Weighted clusters for the spin-1/2 Heisenberg model on the bond-decorated hexagonal close-packed lattice, J = (1, 1)

Spins 1/2 sit on the infinite hexagonal close-packed lattice with an extra site on every bond. Its 3D cell has 14 sites (A1, A2, B1 to B6, C1 to C6), and B3(0,1,0) is B3 shifted by (0,1,0) cells. Each cell's 24 bonds form two symmetry classes:
class 1, J₁ = 1: A1–B3, A1–B3(0,1,0), A1–B4, A1–B4(1,1,0), A1–B6, A1–B6(−1,0,0), A2–B1, A2–B1(−1,0,0), A2–B2, A2–B2(1,1,0), A2–B5, A2–B5(0,−1,0) (making sheets)
class 2, J₂ = 1: A1–C1, A1–C2, A1–C3, A1–C4, A1–C5, A1–C6(−1,0,0), A2–C1(0,−1,1), A2–C2, A2–C3(1,0,1), A2–C4(0,−1,0), A2–C5(0,0,1), A2–C6 (making a connected net)
H = Σ J Sᵢ·Sⱼ counts each bond once, with ħ = 1. Bound the ground-state energy per site, e.

Bounds are rounded outwards (lower ones down, upper ones up), and a tiny safety margin can shift even round values. Gaps and percentages come from the printed numbers.

Let c₁, c₂ be the means of ⟨S·S⟩ over each class. Then e = (6/7)c₁ + (6/7)c₂. Adding angular momenta shows 6c₁ + 6c₂ ≥ −7/2 on a twelve-arm star. Multiplying by 1/7 gives e ≥ −0.5000.

Any state bounds e from above. These repeat a unit along the given cell vectors, perhaps with commuting or disjoint gates on top, so that interval arithmetic can evaluate them on the infinite lattice.
optimized unit | repeated by | e ≤
14 unentangled spins | (1,0,0) (0,1,0) (0,0,1) | −0.4285
14 spins with 24 commuting gates exp(−iθSᶻSᶻ), one a bond, in local axes | (1,0,0) (0,1,0) (0,0,1) | −0.4941
one 14-site cluster | (1,0,0) (0,1,0) (0,0,1) | −0.4658
one 14-site cluster joined by two 4-site gates | (1,0,0) (0,1,0) (0,0,1) | −0.4819

For Anderson's cluster bound, spread one cell's total couplings, 12 for c₁ and 12 for c₂, over the matching terms in a cluster, to make an operator W. Averaged over its symmetry copies, ⟨W⟩ = 14e in the ground state, so e ≥ λ/14 for its lowest eigenvalue λ. The weights can be tuned, and other terms added with weights that cancel over equivalent places, since neither changes that average. These are six of 50 clusters tried with tuned weights, each the best trade-off of bound and simplicity in its size range, except IV, picked as a weaker contrast:
I, a class-2 bond with four of its twelve neighbours: A1, C1, B3(0,1,0), B4(1,1,0), C3, C5
II, a class-2 bond with six of its twelve neighbours: A1, C1, B3(0,1,0), B4(1,1,0), C3, C5, B6, B6(−1,0,0)
III, A1 with ten of its twelve neighbours: A1, B3(0,1,0), B3, C1, C4, B4, B4(1,1,0), B6(−1,0,0), B6, C2, C5
IV, a class-1 hexagon with six of its 30 neighbours: A1, B3, A1(0,−1,0), B6(−1,−1,0), A1(−1,−1,0), B4, C1, C4, C2(0,−1,0), C5(0,−1,0), C3(−1,−1,0), C6(−2,−1,0)
V, A1 with its twelve neighbours: A1, B3, B4, B6, B3(0,1,0), B6(−1,0,0), B4(1,1,0), C1, C2, C3, C4, C5, C6(−1,0,0)
VI, a class-1 bond with its twelve neighbours and two further sites: A1, B3, B4, B6, B4(1,1,0), C2, C5, B6(−1,0,0), C3, C6(−1,0,0), A1(0,−1,0), B3(0,1,0), C1, C4, B6(−1,−1,0), A1(−1,−1,0)

The table has certified lower bounds on e, with the number of free weights in brackets. The gap is from a row's best bound to the best trial state's energy, relative to that energy's magnitude, 0.4941.
cluster | sites | bonds by class | equal weights | tuned weights | added pair terms | added four-site terms | gap | seconds
I | 6 | 2+3 | −0.6087 | −0.6087 (1) | −0.6087 (2) | −0.6087 (3) | 23% | 0.1
II | 8 | 4+3 | −0.5540 | −0.5540 (2) | −0.5540 (6) | −0.5540 (26) | 12% | 0.3
III | 11 | 6+4 | −0.5183 | −0.5183 (2) | −0.5183 (10) | −0.5183 (114) | 4.9% | 0.5
IV | 12 | 6+6 | −0.6292 | none free | none free | none free | 27% | <0.1
V | 13 | 6+6 | −0.5001 | none free | none free | none free | 1.2% | 0.2
VI | 16 | 10+6 | −0.5555 | −0.5000 (5) | −0.4990 (22) | not run | 0.99% | 23
On VI, tuned weights close 90% of the gap from −0.5555 and added pair terms 1.6%. The 11 sites of III beat the 12 of IV by 0.1109.

Number the sites of V from 1 to 13. Equal weights put 2 for c₁ on 1–2, 1–3, 1–4, 1–5, 1–6, 1–7; 2 for c₂ on 1–8, 1–9, 1–10, 1–11, 1–12, 1–13. For total Sᶻ = 7/2, 9/2, 11/2, 13/2, W's lowest levels are −7.0000, −7.0000, −7.0000, 6.0000, and no other sector goes below the least of them. Interval Cholesky factorization proves W ≥ −7.0001, so e ≥ −0.5001.

The best lower bound is the table's entry for VI with added pair terms, whose certificate isn't printed. So −0.4990 ≤ e ≤ −0.4941, which is 0.0656 to 0.0705 below the unentangled state's −0.4285. Quantum Monte Carlo on 2016 sites at temperature 1/40 gives an uncertified −0.4954 ± 0.0001, 73% of the way from the lower bound to the upper.
uncertified mean | optimum of cluster VI | best trial state | difference × coefficient in e
c₁ | −0.2892 | −0.2883 | 0.0008
c₂ | −0.2929 | −0.2883 | 0.0039
The last column adds up to 0.0047, which differs from cluster VI's gap of 0.0049 owing to rounding.

Reusing cluster V, without added terms, at other values of J₂ gives these bounds, beside its uncertified means:
J₂ | e ≥ | c₁ | c₂
0.25 | −0.3294 | −0.33 | −0.23
0.5 | −0.3814 | −0.32 | −0.26
0.75 | −0.4389 | −0.30 | −0.28
1.25 | −0.5636 | −0.28 | −0.30
1.5 | −0.6289 | −0.27 | −0.31
2 | −0.7628 | −0.26 | −0.32
Used as a trial state at another J₂, the original ground state has energy e + ((6/7)c₂)(J₂ − 1), which can't be below that row's bound. Since e ≤ −0.4941, J₂ = 2 gives c₂ ≥ (−0.7628 + 0.4941)/(6/7) ≥ −0.314 and J₂ = 0.5 gives c₂ ≤ (−0.3814 + 0.4941)/(−3/7) ≤ −0.262.